Relaxation rate of a facilitated spin chain with additive rates

In equilibrium the sites of an infinite chain independently hold 0 or 1, with probabilities 1/5 and 4/5. Site i is redrawn at a rate equal to the number of the sets {i + 1}, {i − 1, i + 2} and {i + 2, i + 3} that hold only 1's. Bound the generator's gap Δ.

All bounds are rounded outwards (lower ones down, upper ones up). The percentage width comes from the printed bounds, as does the percentage after “at least”, which is rounded down.

Minus the generator is H = Σhᵢ, where hᵢ = g(1 − average over site i), and the rate g depends on the context, which is written with a dot for that site. A site with 111 on its right is always mobile, so that string can spread to free any site, and only constants are invariant.

On 2 free sites (in parentheses) between fixed ones, the slowest blocks of H are
0(00,01,10,11)011 (and 1 more with this spectrum): [[4,−4,0,0], [−1,5,0,−4], [0,0,8,−8], [0,−1,−2,3]]/5, characteristic polynomial x(25x³ − 100x² + 119x − 40), eigenvalues 0, 0.571, 1.34, 2.09
0(00,01,10,11)100 (and 1 more with this spectrum): [[4,−4,0,0], [−1,5,0,−4], [0,0,4,−4], [0,−1,−1,2]]/5, characteristic polynomial x(x − 1)(5x² − 10x + 4), eigenvalues 0, (5 − √5)/5, 1, (5 + √5)/5
0(01,11)000 (and 3 more with this spectrum): [[4,−4], [−1,1]]/5, eigenvalues 0, 1
0(01,10,11)010 (and 1 more with this spectrum): [[4,0,−4], [0,4,−4], [−1,−1,2]]/5, eigenvalues 0, 4/5, 6/5
1(00,01,10,11)100 (and 1 more with this spectrum): [[8,−4,−4,0], [−1,9,0,−8], [−1,0,5,−4], [0,−2,−1,3]]/5, characteristic polynomial x(x − 1)(5x² − 20x + 19), eigenvalues 0, 1, (10 − √5)/5, (10 + √5)/5

On 3 free sites, the slowest blocks of H are
0(000,001,010,011,100,101,110,111)011: [[4,−4,0,0,0,0,0,0], [−1,5,0,−4,0,0,0,0], [0,0,12,−8,0,0,−4,0], [0,−1,−2,7,0,0,0,−4], [0,0,0,0,4,−4,0,0], [0,0,0,0,−1,5,0,−4], [0,0,−1,0,0,0,9,−8], [0,0,0,−1,0,−1,−2,4]]/5, characteristic polynomial x(x − 1)(25x³ − 100x² + 119x − 40)(25x³ − 125x² + 164x − 48), eigenvalues 0, 0.411, 0.571, 1, 1.34, …
0(001,011,101,111)000 (and 1 more with this spectrum): [[4,−4,0,0], [−1,5,0,−4], [0,0,4,−4], [0,−1,−1,2]]/5, characteristic polynomial x(x − 1)(5x² − 10x + 4), eigenvalues 0, (5 − √5)/5, 1, (5 + √5)/5
0(001,010,011,101,110,111)010: [[4,0,−4,0,0,0], [0,8,−4,0,−4,0], [−1,−1,6,0,0,−4], [0,0,0,4,0,−4], [0,−1,0,0,5,−4], [0,0,−1,−1,−1,3]]/5, characteristic polynomial x(5x − 4)(5x − 6)(25x³ − 100x² + 119x − 40), eigenvalues 0, 0.571, 4/5, 6/5, 1.34, …

A short certificate, checked exactly, is M = 0.3{h₁,h₂} + 0.3{h₂,h₃} + 0.4{h₃,h₄} + 0.5{h₁,h₃} + 0.5{h₂,h₄} + {h₁,h₄} + ΣᵢΣ_P aᵢ(P) g(P) Pᵢ ≥ 0, where h = Σg(P) P, with one projector P for each context:
context | g | a₁, a₂, a₃, a₄ | g − Σa
0·011 | 1 | 0.45, 0.1, −0.2, 0.1 | 0.55
0·100 | 1 | 0.01, 0.07, 0.16, 0.21 | 0.55
0·101 | 1 | −0.5, 0.2, 0.5, 0.25 | 0.55
0·110 | 1 | 0.25, −0.1, 0.35, −0.05 | 0.55
0·111 | 2 | 0.6, 0.3, 0.6, −0.05 | 0.55
1·010 | 1 | 0.04, 0.7, −0.32, 0.03 | 0.55
1·011 | 2 | 0.7, 0.8, −0.3, 0.25 | 0.55
1·100 | 1 | 0.01, 0.2, 0.2, 0.04 | 0.55
1·101 | 1 | −0.1, 0.1, 0.4, 0.05 | 0.55
1·110 | 2 | 0.01, 0.4, 0.2, 0.84 | 0.55
1·111 | 3 | 0.4, 0.2, 0.4, 1.45 | 0.55
The anticommutators have total weight 1 at each distance up to 3, as in H², and farther terms commute and have products ≥ 0. So the translates of M add up to at most H² − 0.55H, and Δ ≥ 0.55.

Upper bounds. A test function Σₓe^(ikx)uₓ gives Δ ≤ f/S, its Dirichlet form over its variance, per site. Below, [w] is 1 where the string w occurs and 0 elsewhere. For u = [000000] at k = 0, f sums probability × rate × |change|² over one direction of each move that contributes: 00000(1→0)011 0.0000328 × 1/5 × 4; 00000(1→0)10 16/390625 × 1/5 × 1; 00000(1→0)110 0.0000328 × 1/5 × 1; 00000(1→0)111 0.000131 × 2/5 × 1; 10000(1→0)011 0.000131 × 1/5 × 1. S is the Fourier sum of the covariances at all distances, and both come from unrounded values. The best few distinct bounds from each length of string, with k the best multiple of π/2 or π/3 for each u:
u | mean | covariance at distance 0, 1, … | k | S | f | Δ ≤
[0] | 1/5 | 4/25 | 0 | 4/25 | 208/625 | 52/25
[00] | 1/25 | 24/625, 4/625 | 0 | 32/625 | 0.095232 | 93/50
[10] | 4/25 | 84/625, −16/625 | π | 116/625 | 0.401 | 2.17
[000] | 1/125 | 124/15625, 24/15625, 4/15625 | 0 | 36/3125 | 1168/78125 | 292/225
[101] | 16/125 | 0.112, −256/15625, 64/15625 | π | 0.1526 | 0.3342 | 2.20
[0000] | 1/625 | 0.00160, 0.000317, 24/390625, 4/390625 | 0 | 928/390625 | 1168/390625 | 73/58
[00000] | 1/3125 | 0.000320, 0.0000639, 0.0000127, 2.46×10⁻⁶, … | 0 | 0.000479 | 0.000598 | 1.25
[000000] | 1/15625 | 0.0000640, 0.0000128, 2.56×10⁻⁶, 5.08×10⁻⁷, … | 0 | 0.00009594 | 0.0001196 | 1.25
Optimizing u on 2, 3, 7, 9 sites (2, 4, 64, 256 parameters, 0.3 s) gives Δ ≤ 1.71, 1.20, 0.870, 0.824 at k = 0.

Lower bounds. Let εₘ be the least nonzero level of m consecutive terms with the worst fixed boundary. Terms more than 3 apart commute, so their products are ≥ 0, and ‖h‖ ≤ 3. Squaring the block and adding its translates, as Knabe did, then gives Δ ≥ (mεₘ − 3² × 3)/(m − 3), which no length below makes positive. More flexibly, a semidefinite program makes Σᵢⱼhᵢhⱼ/(m − |i − j|) − γΣhᵢ/m + Y⊗1 − 1⊗Y ≥ 0 on the block, where Y acts on the excited states of m − 1 terms, within each class of strings that they connect. Over all translates Y cancels and only distant products are missing, so H² ≥ γH and Δ ≥ γ.
m | largest matrix | εₘ ≥ | that boundary | unknowns in Y | γ | seconds
4 | 16 | 0.4400 | 0…011 | 338 | 0.619 | 0.2
5 | 32 | 0.4356 | 0…011 | 1474 | 0.622 | 1
6 | 64 | 0.4336 | 0…011 | 6146 | 0.623 | 41
7 | 128 | 0.4332 | 0…011 | – | not run | 0.1
8 | 256 | 0.4330 | 0…011 | – | not run | 0.4

What mattered at m = 5. Each version of that inequality is limited by a worst block state (uncertified), whose products at distance 0, 1, … add up to about the best γ, in units of its energy. With Y = 0 it has 3, 11, 12, 53, 21% of its energy on successive terms, whereas Y forces equal shares.
version | % of its energy in the leading contexts | products by distance | γ
Y = 0 | 0·101: 53, 0·011: 32, 0·110: 9, 0·100: 3, the rest: 3 | 1.030, −0.416, −0.366, −0.046, 0.004 | 0.206
no products beyond distance 3 | 0·100: 58, 0·011: 18, 0·110: 14, 0·111: 5, the rest: 5 | 1.074, −0.114, −0.309, −0.030 | 0.620
full | 0·100: 60, 0·011: 18, 0·110: 13, 0·111: 5, the rest: 4 | 1.066, −0.114, −0.305, −0.026, 0.001 | 0.622

So 0.623 ≤ Δ ≤ 0.824, a width of 24% of the upper bound. The level ε₈ ≤ 0.4331, with <1, <1, 1, 1, 7, 8, 55, 28% of its energy on successive terms, lies at least 30% below Δ: the ends put it inside the bulk gap.